From D towards DQG, one inequality at a time: H₂CSeH, (5e, 5o)

The model geometry is planar Cs, with these bond lengths in Å: C–Se 1.85; C–H1 1.08; C–H2 1.08; Se–H3 1.47. Angles: H1–C–Se 122°, H2–C–Se 117°, H3–Se–C 96°. Dihedral: H1–C–Se–H3 0°. H is the Coulomb Hamiltonian of 5 electrons in the 5 natural orbitals of a ²A″ CASSCF/cc-pVDZ solution, with 19 inner orbitals (14 a′, 5 a″) kept full. This finite model is defined by its integrals in double precision, and its lower bounds say nothing about the continuum.

Orbitals (Cs labels; main atomic weights):
1 (a′): σ(C–H1); H1 1s 42%, C 2p 40%
2 (a′): σ(Se–H3); Se 4p 52%, H3 1s 43%
3 (a″): C 2pπ
4 (a′): σ*(Se–H3); H3 1s 48%, Se 4p 41%
5 (a′): σ*(C–H1); H1 1s 53%, C 2p 22%

The determinant Φ with occupations |22100⟩ and unpaired spins up lies at −2439.3682 hartree. E is H's lowest doublet eigenvalue, in millihartree (mEh) from there, and −E will be called the correlation energy. Starting from the D lower bound, how much does each short violated inequality of type Q or G buy?

Energy bounds are rounded outwards (lower ones down, upper ones up). The gaps and percentages that follow come from the printed numbers.

⟨H⟩ is linear in the one- and two-electron density matrices (the moments), so its minimum under conditions that every state obeys is a lower bound, here certified in interval arithmetic. The minimizing moments are called the optimum. With annihilators a, occupations n = a†a and their total N, ⟨B†B⟩ ≥ 0 for any linear combination B of monomials aa (D), a†a† (Q) or a†a (G). With S_z = S = 1/2, the sum rules are ⟨X(N↑ − 3)⟩ = ⟨X(N↓ − 2)⟩ = ⟨XS₊⟩ = 0 for X = 1 or a†a.

Full CI (35 ²A″ functions) gives a state Ψ with the leading weights |22100⟩ 0.976, |20120⟩ 0.013, |02102⟩ 0.0073, |12101⟩ 0.0021, |11102⟩ 0.00044, |11120⟩ 0.00033 and occupations 1.982, 1.972, 1.000, 0.028, 0.018. Ψ proves E ≤ −33.1875 and is numerically exact, so a lower bound's gap to that is its own slack. D gives E ≥ −1593.5, a gap of 4702% of the correlation energy, and DQG gives E ≥ −33.2200 (0.098%, in 0.1 s). Each step below finds a few monomials that expose a violation in the last optimum, imposes the condition on all their combinations (a small block of its matrix), and minimizes again. Progress is given as a share of the way from D to DQG. Moments are uncertified, and those of the D optimum include the occupations 2.484, 2.455, 0.000, 0.047, 0.014.

Step 1. The optimum violates G on orbitals 1 [σ(C–H1)] and 2 [σ(Se–H3)]. For B = a†₁↑a₂↓, B†B = (1−n₁↑)n₂↓ = n₂↓ − n₁↑n₂↓ has the mean 0.008 in Ψ, but −1.805 in that optimum. Then E ≥ −1032.6, up by 560.9, and 36% of the way.

Step 2. The optimum violates G on orbitals 1 [σ(C–H1)] and 2 [σ(Se–H3)]. For B = a†₂↑a₁↓, B†B = n₁↓(1−n₂↑) = n₁↓ − n₁↓n₂↑ has the mean 0.013 in Ψ, but −1.644 in that optimum. Then E ≥ −635.4, up by 397.2, and 61% of the way.

Step 3. The optimum violates G on orbitals 1 [σ(C–H1)] and 4 [σ*(Se–H3)]. For B = a†₁↓a₄↑, B†B = (1−n₁↓)n₄↑ = n₄↑ − n₁↓n₄↑ has the rounded mean 0.000 in Ψ, but −0.685 in that optimum. Then E ≥ −507.7, up by 127.7, and 70% of the way.

Step 4. The optimum violates G on orbitals 1 [σ(C–H1)] and 2 [σ(Se–H3)]. Take B₁ = a†₁↑a₂↓ and B₂ = a†₂↑a₁↓.
rounded mean of | Ψ | after step 3
B₁†B₁ = (1−n₁↑)n₂↓ = n₂↓ − n₁↑n₂↓ | 0.008 | 0.000
B₂†B₂ = n₁↓(1−n₂↑) = n₁↓ − n₁↓n₂↑ | 0.013 | 0.000
B₁†B₂ = a†₂↓a₁↑a†₂↑a₁↓ = −a†₂↑a†₂↓a₁↓a₁↑ | 0.000 | 0.923
In the last column B₁ has a mean square of about zero, which by Cauchy–Schwarz leaves no room for such a cross term. For B = B₁ − B₂, ⟨B†B⟩ = 0.000 + 0.000 − 2×0.923 = −1.846, against 0.021 in Ψ. Then E ≥ −450.0, up by 57.7, and 73% of the way.

Step 5. The optimum violates G on orbitals 2 [σ(Se–H3)] and 3 [C 2pπ]. For B = a†₂↑a₃↓, B†B = (1−n₂↑)n₃↓ = n₃↓ − n₂↑n₃↓ has the rounded mean 0.000 in Ψ, but −0.856 in that optimum. Then E ≥ −423.2, up by 26.8, and 75% of the way.

Step 6. The optimum violates G on orbitals 1 [σ(C–H1)] and 2 [σ(Se–H3)]. For B = a†₁↑a₂↑, B†B = (1−n₁↑)n₂↑ = n₂↑ − n₁↑n₂↑ has the mean 0.008 in Ψ, but −0.574 in that optimum. Then E ≥ −407.3, up by 15.9, and 76% of the way.

Step 7. The optimum violates G on orbitals 1 [σ(C–H1)], 2 [σ(Se–H3)] and 4 [σ*(Se–H3)]. Take B₁ = a†₂↑a₁↑ and B₂ = a†₄↑a₁↑.
rounded mean of | Ψ | after step 6
B₁†B₁ = n₁↑(1−n₂↑) = n₁↑ − n₁↑n₂↑ | 0.014 | 0.169
B₂†B₂ = n₁↑(1−n₄↑) = n₁↑ − n₁↑n₄↑ | 0.978 | 0.117
B₁†B₂ = −n₁↑a†₄↑a₂↑ | 0.002 | −0.778
In the last column the cross term's size exceeds the Cauchy–Schwarz limit √(0.169×0.117) = 0.141. For B = B₁ + B₂, ⟨B†B⟩ = 0.169 + 0.117 − 2×0.778 = −1.270, against 0.996 in Ψ. Then E ≥ −391.1, up by 16.2, and 77% of the way.

Step 8. The optimum violates G on orbitals 1 [σ(C–H1)] and 2 [σ(Se–H3)]. Take B₁ = a†₂↑a₁↓ and B₂ = a†₁↑a₁↓.
rounded mean of | Ψ | after step 7
B₁†B₁ = n₁↓(1−n₂↑) = n₁↓ − n₁↓n₂↑ | 0.013 | 0.000
B₂†B₂ = (1−n₁↑)n₁↓ = n₁↓ − n₁↑n₁↓ | 0.001 | −0.105
B₁†B₂ = −n₁↓a†₁↑a₂↑ | −0.001 | 0.554
The last column's −0.105 for B₂ is already impossible, and the cross term makes it worse. For B = B₁ − B₂, ⟨B†B⟩ = 0.000 − 0.105 − 2×0.554 = −1.213, against 0.016 in Ψ. Then E ≥ −342.8, up by 48.3, and 80% of the way.

Step 9. The optimum violates Q on orbitals 1 [σ(C–H1)] and 2 [σ(Se–H3)]. Take B₁ = a†₁↑a†₂↓ and B₂ = a†₁↑a†₁↓.
rounded mean of | Ψ | after step 8
B₁†B₁ = (1−n₁↑)(1−n₂↓) = 1 − n₁↑ − n₂↓ + n₁↑n₂↓ | 0.001 | 0.001
B₂†B₂ = (1−n₁↑)(1−n₁↓) = 1 − n₁↑ − n₁↓ + n₁↑n₁↓ | 0.008 | −0.100
B₁†B₂ = −(1 − n₁↑)a†₁↓a₂↓ | 0.001 | −0.379
The last column's −0.100 for B₂ is already impossible, and the cross term makes it worse. For B = B₁ + B₂, ⟨B†B⟩ = 0.001 − 0.100 − 2×0.379 = −0.857, against 0.011 in Ψ. Then E ≥ −301.4, up by 41.4, and 83% of the way.

Step 10. The optimum violates G on orbitals 2 [σ(Se–H3)] and 3 [C 2pπ]. For B = a†₃↑a₂↓, B†B = n₂↓(1−n₃↑) = n₂↓ − n₂↓n₃↑ has the mean 0.001 in Ψ, but −0.477 in that optimum. Then E ≥ −284.9, up by 16.5, and 84% of the way.

Some later steps, taken in the same way:
step | type | the block's lowest eigenvalue | E ≥ | of the way | gap over −E
15 | Q | −0.29 | −146.6 | 93% | 342%
20 | Q | −0.22 | −92.3 | 96% | 178%
30 | Q | −0.048 | −68.9 | 98% | 108%
40 | G | −0.030 | −66.1 | 98% | 99.2%

At step 10, withdrawing the block of step 1, 2, 3, 4, 5, 6, 7, 8, 9 or 10 would cost under 0.1, under 0.1, 61.8, 14.5, 47.7, under 0.1, 26.4, 71.8, 53.8 or 16.5 mEh. After step 40, the whole matrices still have an eigenvalue of −0.076 in Q and −0.15 in G.